An electron around a charged core in a spherical shell: local-energy bounds

In effective atomic units, H = −½∇² − 1/r acts in the 3D continuum region 1 < r < 2, with ψ = 0 on both walls. Bound E, the second level with ℓ = 0, from both sides. Levels are counted within that sector.

Bounds, including intermediate ones, are rounded outwards (lower ones down, upper ones up). Gaps and shortfalls come from the printed numbers.

Since −1/r ≥ −1, and the second level without it is at least 19.73, E ≥ 18.73. Removing the walls at r = 1 and 2 lowers every level, to the Coulomb level n = 2, so E ≥ −1²/(2·2²) = −0.1250. A share 0.16 of the kinetic energy holds −1/r above its level n = 1, −0.5/0.16. The other 0.84 sees the empty cavity, whose second level exceeds 19.73, so E ≥ 0.84·19.73 − 0.5/0.16 ≥ 13.44.

Put r = 1 + x and write the radial function as f(x)/r. On 0 < x < 1,
  Hf = [−(1 + x)f″ − 2f]/(2 + 2x).
The boundary conditions are f(0) = 0 and f(1) = 0. Any such f with one simple node and a bounded local energy e = Hf/f is the second eigenfunction of H − e, with eigenvalue 0, so E lies between the extremes of e. The node is put at x = 1/2. For e to stay finite, f needs f″(0) = 0, f″(1) = 0 and f″(1/2) = 0.

Degree 5 allows:
  f = x(1 − x)(1 − 2x)(1 + 3x − 3x²) = x − 10x³ + 15x⁴ − 6x⁵,
  f′ = 1 − 30x² + 60x³ − 30x⁴,
  f″ = −60x + 180x² − 120x³,
  (2 + 2x)·Hf = 58x − 120x² − 40x³ + 90x⁴ + 12x⁵,
  e = (29 + 27x + 3x²)/(1 + 4x − 3x³).
Expand both polynomials in x^j(1 − x)^(3 − j):
j | numerator | denominator | ratio
0 | 29 | 1 | 29.0
1 | 114 | 7 | 16.3
2 | 144 | 11 | 13.1
3 | 59 | 2 | 29.5
The denominators are positive, so f has no other zero and e is a weighted mean of the ratios. Rows 2 and 3, rounded outwards, prove 13.0 ≤ E ≤ 29.5. Subdivision sharpens that to 16.4 ≤ E ≤ 29.5, with e least near x = 0.49.

Degree 9 does better:
  f = x(1 − x)(1 − 2x)(2 + 6x + x² − 10x³ − 5x⁴ + 12x⁵ − 4x⁶) = 2x − 13x³ − x⁴ + 27x⁵ + 7x⁶ − 50x⁷ + 36x⁸ − 8x⁹,
  f′ = 2 − 39x² − 4x³ + 135x⁴ + 42x⁵ − 350x⁶ + 288x⁷ − 72x⁸,
  f″ = −78x − 12x² + 540x³ + 210x⁴ − 2100x⁵ + 2016x⁶ − 576x⁷,
  (2 + 2x)·Hf = 74x + 90x² − 502x³ − 748x⁴ + 1836x⁵ + 70x⁶ − 1340x⁷ + 504x⁸ + 16x⁹,
  e = (37 + 156x + 143x² − 257x³ − 139x⁴ + 132x⁵ + 4x⁶)/(2 + 8x + 7x² − 9x³ − 15x⁴ + 7x⁵ + 8x⁶ − 4x⁷).
Expand both polynomials in x^j(1 − x)^(7 − j):
j | numerator | denominator | ratio
0 | 37 | 2 | 18.500
1 | 415 | 22 | 18.864
2 | 1856 | 97 | 19.134
3 | 4093 | 216 | 18.949
4 | 4678 | 249 | 18.787
5 | 2720 | 140 | 19.429
6 | 733 | 38 | 19.289
7 | 76 | 4 | 19.000
Rows 0 and 5 prove 18.500 ≤ E ≤ 19.429. Subdivision sharpens that to 18.500 ≤ E ≤ 19.213, with e least at x = 0.

The next level in the sector is Δ ≈ 24.7 higher. Polynomials that share a numerical solution's node, near x = 0.4985, are fitted to flatten e about its energy. Checked exactly, they give:
degree | lower | upper | gap/Δ | seconds
7 | 18.46 | 19.45 | 0.040 | 0.01
9 | 19.026 | 19.074 | 0.0019 | 0.02
11 | 19.0501 | 19.0513 | 4.9e-5 | 0.02
13 | 19.050721 | 19.050742 | 8.5e-7 | 0.03

At E ≈ 19.05 the eigenfunction's series begins x − 6.68x³ + 0.167x⁴ + 13.3x⁵, and f/2 begins x − 6.5x³ − 0.5x⁴ + 13.5x⁵. The printed f of degree 9 has ⟨r⟩ ≈ 1.500, against 1.501 for the eigenfunction (both uncertified). Its bounds are 0.029 Δ apart, while its mean energy is only 4.8e-6 Δ below E (from unrounded values). With the node held at 1/2, the fit of degree 13 gives only 18.90 ≤ E ≤ 19.20, a gap of 0.012 Δ. The comparison bounds fall short of the best upper bound by 0.013 Δ (potential's minimum), 0.78 Δ (free atom) and 0.23 Δ (shared kinetic energy).

Local-energy bounds on the same level with ∂ψ/∂r = −σψ at r = 2:
σ | lower | upper
0 | 9.916 | 9.917
0.5 | 10.423 | 10.424
5 | 13.946 | 13.947
∞ (ψ = 0) | 19.050 | 19.051